Bottom of the lowest band, from local energies, in a face-centred cubic lattice with space group Fd3̄m

A particle in the infinite continuum has H = −∇² + V, where

V = −1.5 C₁ − 0.3 C₂
C₁ = sin(x + y) sin z + cos(x − y) cos z
C₂ = cos 4x + cos 4y + cos 4z

Lengths are in units of a/2π and energies of (2πħ/a)²/2m, for a cube of side a. Reciprocal vectors G = (h, j, l) have integer entries that are all even or all odd, and |G|² = h² + j² + l². Bound the least energy E₀, which is measured from V's mean. “+ cyclic” adds the two images, under x → y → z → x, of all the terms before it in its sum.

Bounds are rounded outwards (lower ones down, upper ones up). Percentages come from the printed numbers.

Term by term V ≥ −(1.5×2 + 0.3×3) = −3.9, and subdividing the cell proves V ≥ v = −2.41. To improve on E₀ ≥ −2.41, write H = (∇ + ∇S)†·(∇ + ∇S) + ε, with S real and periodic. Here ε = V + ∇²S − |∇S|² is the local energy of exp(−S). The first term is nonnegative and annihilates exp(−S), so min ε ≤ E₀ ≤ max ε (Barta).

Build S from C₁ and C₂. Each symmetrized wave C below has −∇²C = tC, so its coefficient in ∇Cᵢ·∇Cⱼ is that in CᵢCⱼ times (tᵢ + tⱼ − t)/2.

wave | t | size at most
C₁ | 3 | 2
C₂ | 16 | 3
C₃ = cos(2x + 2y) − cos(2x − 2y) + cyclic | 8 | 6
C₄ = cos(3x + y + z) + cos(3x + y − z) + cos(3x − y + z) − cos(3x − y − z) + cyclic | 11 | 12
C₅ = cos 2x cos 2y cos 2z | 12 | 1
C₆ = cos(5x + y + z) − cos(5x + y − z) − cos(5x − y + z) − cos(5x − y − z) + cyclic | 27 | 12
C₇ = cos(4x + 4y) + cos(4x − 4y) + cyclic | 32 | 6
C₈ = cos 8x + cos 8y + cos 8z | 64 | 3

C₁² = 1/2 − (1/4) C₃ + (1/2) C₅, so |∇C₁|² = 3/2 + (1/4) C₃ − (3/2) C₅
C₁C₂ = (1/4) C₄ − (1/4) C₆, so ∇C₁·∇C₂ = C₄ + C₆
C₂² = 3/2 + C₇ + (1/2) C₈, so |∇C₂|² = 24 − 8 C₈

For S = s₁C₁ + s₂C₂, ε has mean −1.5 s₁² − 24 s₂², and its terms include C₁ times −1.5 − 3 s₁ and C₂ times −0.3 − 16 s₂.

The coefficients −0.5 and −0.01875 would make ∇²S cancel V. Tuned for a term-by-term estimate, S = −0.5 C₁ − 0.018 C₂ gives
ε = −0.382776 − 0.012 C₂ − 0.0625 C₃ − 0.018 C₄ + 0.375 C₅ − 0.018 C₆ + 0.002592 C₈.
The waves add up to at most 1.2258 in size, so E₀ ≥ −1.609.

Tuned for the true minimum, S = −0.39 C₁ − 0.018 C₂ gives
ε = −0.235926 − 0.33 C₁ − 0.012 C₂ − 0.038025 C₃ − 0.01404 C₄ + 0.22815 C₅ − 0.01404 C₆ + 0.002592 C₈.
At (0, 0, π/2), ε ≈ −0.492, and subdivision proves −0.509 ≤ ε ≤ 0.51 everywhere.

Since min ε is concave in S, it can be maximized numerically, and then proved by subdivision. The listed waves join S in order of their terms' sizes in the last ε above. The shortfall is measured from the upper end of −0.3557 ≤ E₀ ≤ −0.3556, which Ritz's method and a Schur complement give in 763 fully symmetric functions (the ground state is positive, so it has that symmetry).

waves in S | rounded coefficients of C₁, C₂ | E₀ ≥ | relative shortfall | time
C₁ and C₂ | −0.39, −0.018 | −0.507 | 43% | 1.4 s
+ C₃, C₅ | −0.44, −0.018 | −0.465 | 31% | 1.2 s
+ C₄, C₆, C₇, C₈ | −0.46, −0.019 | −0.385 | 8.3% | 0.7 s

The dual of the first row minimizes the energy over densities subject only to the uncertainty relation ⟨−∇²⟩ ≥ (9/4) ⟨C₁⟩²/⟨3/2 + (1/4) C₃ − (3/2) C₅⟩ and those for other mixtures of C₁ and C₂. These means are uncertified:

mean of | relaxed density | ground state
C₁ | 0.52 | 0.43
C₂ | 0.19 | 0.06
−∇² | 0.34 | 0.31

Second-order perturbation theory gives −1.5²×(1/2)/3 − 0.3²×(3/2)/16 ≈ −0.3834, which is provably too low, by about 7.8% of |E₀|.